Three qubits, and one mode with anisotropic coupling

With Pauli matrices X, Y, Z and an untruncated oscillator a, in units of a's quantum,
H = 1.5(Z₁ + Z₂ + Z₃) + a†a + [(0.5(X₁ − X₂ + X₃) − 0.25i(Y₁ − Y₂ + Y₃))a† + h.c.].
Bound the ground energy E from below, by sums of squares and by constraints on the ground state's moments.

Bounds are rounded outwards (lower ones down, upper ones up). Gaps and percentages come from the printed numbers.

H is real and commutes with Z₁Z₂Z₃(−1)^(a†a) and the relabelling (3 → 1, 1 → 3). A Ritz state with up to 10 quanta gives E ≤ −4.60467227, which is S ≈ 0.105 below the uncoupled level at −4.500. Dropping the square A†A with A = 0.5(X₁ − X₂ + X₃) − 0.25i(Y₁ − Y₂ + Y₃) + a leaves −0.9375 + 1.25(Z₁ + Z₂ + Z₃) + 0.5(X₁X₂ − X₁X₃ + X₂X₃) + 0.125(Y₁Y₂ − Y₁Y₃ + Y₂Y₃), so E ≥ −4.7969, a gap of 1.8 S.

Any other squares A†A may be dropped too, if what remains acts on the qubits alone. Letting A combine a, a† and qubit operators of the same symmetry gives −4.6101, closing 97% of that gap. Further terms in A, the best pair first, with the runners-up in brackets:
X₁X₃a and X₁X₃a†: −4.60543, 99.6% closed (in their place, the pair with X₁Z₂X₃a would reach about −4.60585 and that with Z₁Z₃a −4.60603).

Pruned and rounded, such a certificate is H = R + Σ Qᵢⱼvᵢ†vⱼ, with Q positive semidefinite and given by its lower triangle:
v = (X₁ + X₃, i(Y₁ + Y₃), X₂, iY₂, a, a†),
Q = [0.31; −0.275, 0.253; −0.215, 0.191, 0.403; 0.191, −0.176, −0.36, 0.33; 0.425, −0.334, −0.425, 0.334, 0.932; 0.075, −0.084, −0.075, 0.084, 0, 0.068].
Expanding reproduces H's terms with oscillators, here up to adjoints and relabelling:
X₁a: 0.425 + 0.075 = 0.5
iY₁a: 0.334 − 0.084 = 0.25
X₂a: −0.425 − 0.075 = −0.5
iY₂a: −0.334 + 0.084 = −0.25
a†a: 0.932 + 0.068 = 1
What remains is R = −1.927 + 0.95(Z₁ + Z₃) + 0.78Z₂ + 0.43(X₁X₂ + X₂X₃) + 0.352(Y₁Y₂ + Y₂Y₃) − 0.62X₁X₃ − 0.506Y₁Y₃, whose lowest eigenvalue gives E ≥ −4.621. This short version closes 92% of the first gap.

Allowing every A that is linear in the oscillator is the same as minimizing ⟨H⟩ over moments of degree 2 with all ⟨A†A⟩ ≥ 0, and gives −4.60467248. An eigenstate also has ⟨[H, O]⟩ = 0.
A ground state has ⟨O†[H, O]⟩ ≥ 0 as well, since O cannot lower its energy. One case limits the fourth moment:
O = a²: ⟨X₁a†²a − X₂a†²a + X₃a†²a − 0.5i(Y₁a†²a − Y₂a†²a + Y₃a†²a) + 2a†²a²⟩ ≤ 0.

In the table O runs over the products whose commutator fits the degree, and ⟨Oᵢ†[H, Oⱼ]⟩ is a positive matrix. A row keeps the bound from a subset of its constraints if that came out higher.
constraints | moments | lower bound | gap/S | time
degree 2: squares | 67 | −4.60467248 | 2.0e-6 | 20 ms
and [H, O] | 67 | −4.60467247 | 1.9e-6 | 20 ms
and O†[H, O] | 67 | −4.60467247* | 1.9e-6 | 0.1 s
degree 4: squares alone | 161 | −4.60467248 | 2.0e-6 | 70 ms
and O†[H, O] for O = a² | 161 | −4.60467239 | 1.1e-6 | 80 ms
and [H, O] | 161 | −4.60467232 | 4.8e-7 | 90 ms
and O†[H, O] | 161 | −4.60467232* | 4.8e-7 | 1 s
*Proved, but the solver was too inaccurate to tell whether these constraints give more.
Squares of degree 4 alone gain nothing, as their quartic terms cannot cancel. The solver's residuals are bounded with the ground state's ‖aᵏψ‖ ≤ 2.25ᵏ, which follows from taking those powers for O. Maximizing ⟨H⟩ under the last row's constraints gives E ≤ −4.6020 with no trial state.

With ⟨H⟩ held below the Ritz bound, the sixth row encloses these moments of the equal mixture of ground states:
moment | first row's optimum (uncertified) | proved
⟨Z₁⟩ | −0.955 | [−0.9548, −0.9547]
⟨Z₂⟩ | −0.955 | [−0.9548, −0.9547]
⟨X₁a⟩ | −0.210 | [−0.2096, −0.2095]
⟨iY₁a⟩ | 0.093 | [0.0931, 0.0932]
⟨X₂a⟩ | 0.210 | [0.2095, 0.2096]
⟨iY₂a⟩ | −0.093 | [−0.0932, −0.0931]
⟨a²⟩ | 0.384 | [0.3841, 0.3842]
⟨a†a⟩ | 0.181 | [0.1805, 0.1807]